14 + 4 unequal charges on the sphere S² with the Yukawa repulsion exp(−2r)/r

18 classical particles lie on the unit sphere in ℝ³: 14 of kind A with charge q = 1 and 4 of kind B with charge q = 2. A pair at chord distance r has the energy qq′ times exp(−2r)/r. Enclose the lowest total energy E₀.

Bounds are rounded outwards (lower ones down, upper ones up). Unless stated otherwise, gaps come from the printed bounds, and shares of the gap are rounded so that they add up.

Write exp(−2r)/r as f(t), with t = x·y = 1 − r²/2. The zonal polynomials of S² are P₁ = t, P₂ = (3t² − 1)/2, P₃ = (5t³ − 3t)/2, P₄ = (35t⁴ − 30t² + 3)/8, … By the addition theorem, Σ_ij z_i z_j P_k(t_ij) ≥ 0 for any weights z.

First take z = q. Then any h = Σ c_k P_k ≤ f with c₁, c₂, … ≥ 0 gives E₀ ≥ [484c₀ − 30h(1)]/2, as Σq = 22 and Σq² = 30. That is the Delsarte–Yudin problem for M = 242/15 ≈ 16.133 equal particles. If their low multipoles vanished, a particle's partners would have Σ t^j = M⟨t^j⟩ − 1, with the uniform average ⟨t^j⟩, that is −1, 4.3778, −1, 2.2267, −1, 1.3048, … The best h of degree m touches f at the nodes t of their Gauss or Radau rule, with weights w, and proves 15 Σ w f. The table uses the unrounded t and w.
m | t (w) | f(t) | lower bound
1 | −0.066 (15.13) | 0.03692 | 8.38
2 | −1 (3.73), 0.239 (11.41) | 0.009158, 0.06874 | 12.27
3 | −0.616 (7.34), 0.452 (7.8) | 0.01526, 0.1176 | 15.43
4 | −1 (1.57), −0.373 (7.37), 0.536 (6.19) | 0.009158, 0.02194, 0.1513 | 16.69
5 | −0.822 (3.58), −0.177 (6.27), 0.578 (5.28) | 0.01152, 0.03029, 0.1734 | 17.200
6 | −1 (0.12), −0.808 (3.54), −0.171 (6.21), 0.579 (5.26) | 0.009158, 0.01172, 0.03060, 0.1738 | 17.207

A single h touches f at the same t for all pairs, whatever their charges. Instead give pairs of the kinds a and b their own h_ab = c_ab + Σ G_k[a, b] P_k ≤ f. If the matrices G_k are positive semidefinite, each multipole term T_k = ½ Σ_ij q_i q_j G_k[a_i, a_j] P_k(t_ij) is nonnegative, and E is a constant plus Σ_pairs qq′(f − h_ab) + Σ T_k. A certificate of degree 4, checked in interval arithmetic, is
h_AA = 0.10965 + 0.2164 P₁ + 0.1859 P₂ + 0.1156 P₃ + 0.0456 P₄
h_AB = 0.10324 + 0.1902 P₁ + 0.1522 P₂ + 0.0829 P₃ + 0.0268 P₄
h_BB = 0.09555 + 0.1672 P₁ + 0.1247 P₂ + 0.0597 P₃ + 0.0158 P₄
The G_k pass an exact positivity test, with determinants 6.0×10⁻⁶, 1.7×10⁻⁵, 2.9×10⁻⁵, 2.2×10⁻⁶. The constant is qq′c_ab for each pair, less ½q² Σ_k G_k[a, a] for each particle:
E₀ ≥ 91 × 0.10965 + 112 × 0.10324 + 24 × 0.09555 − 7 × 0.5635 − 8 × 0.3674 = 16.95053.

Semidefinite programs give the best certificates. The middle columns are the dual optimum's nearest shell with at least 0.05 partners, as t (partners), and are uncertified.
degree | A around A | A around B | B around B | lower bound | seconds
1 | −0.033 (13) | −0.079 (14) | −0.127 (3) | 8.40 | 0.09
2 | 0.284 (10.16) | 0.22 (9.81) | 0.15 (2.73) | 12.33 | 0.1
4 | 0.604 (5.33) | 0.503 (5.43) | 0.392 (1.68) | 16.968 | 0.2
5 | 0.663 (4.11) | 0.539 (5.17) | 0.401 (1.32) | 17.626 | 0.3
7 | 0.668 (3.54) | 0.564 (5.75) | 0.432 (0.33) | 17.7719 | 0.4
12 | 0.673 (3.46) | 0.562 (5.73) | 0.427 (0.37) | 17.7854 | 0.6
20 | 0.673 (3.46) | 0.562 (5.74) | 0.428 (0.37) | 17.7854 | 1.2

The best of 800 numerical descents (point group C2) has its nearest pairs in these ranges (up to four in a row).
pairs | t (partners) | energy of all such pairs
A around A | 0.72 to 0.58 (3.71), 0.21 to −0.08 (3.86), −0.17 to −0.3 (1.14), −0.37 (0.29) | 8.37170
A around B | 0.59 to 0.49 (5), −0.02 to −0.22 (4.5), −0.44 to −0.45 (1), −0.71 to −0.92 (3.5) | 8.13085
B around B | 0.47 (1), −0.25 to −0.27 (1.5), −0.94 (0.5) | 1.34228
So 17.7854 ≤ E₀ ≤ 17.8449. Relative to the upper bound, the gap is 3.6% with a single h of degree 6, and with matrices 53% at degree 1, 31% at 2, 4.9% at 4, 1.2% at 5, 0.41% at 7, 0.33% at 12 and 0.33% at 20.

From unrounded values, the last gap comes from f − h on AA pairs (38%), f − h on AB pairs (13%), T₅ (6%), T₉ (6%) and other terms, each no larger (37% in all). In the degree-20 certificate, the top eigenvectors of G₁, G₂, …, times the charges, weight a B 1.69, 1.54, 1.34, 1.06, 0.69, 0.09 times as much as an A, against the charge ratio 2.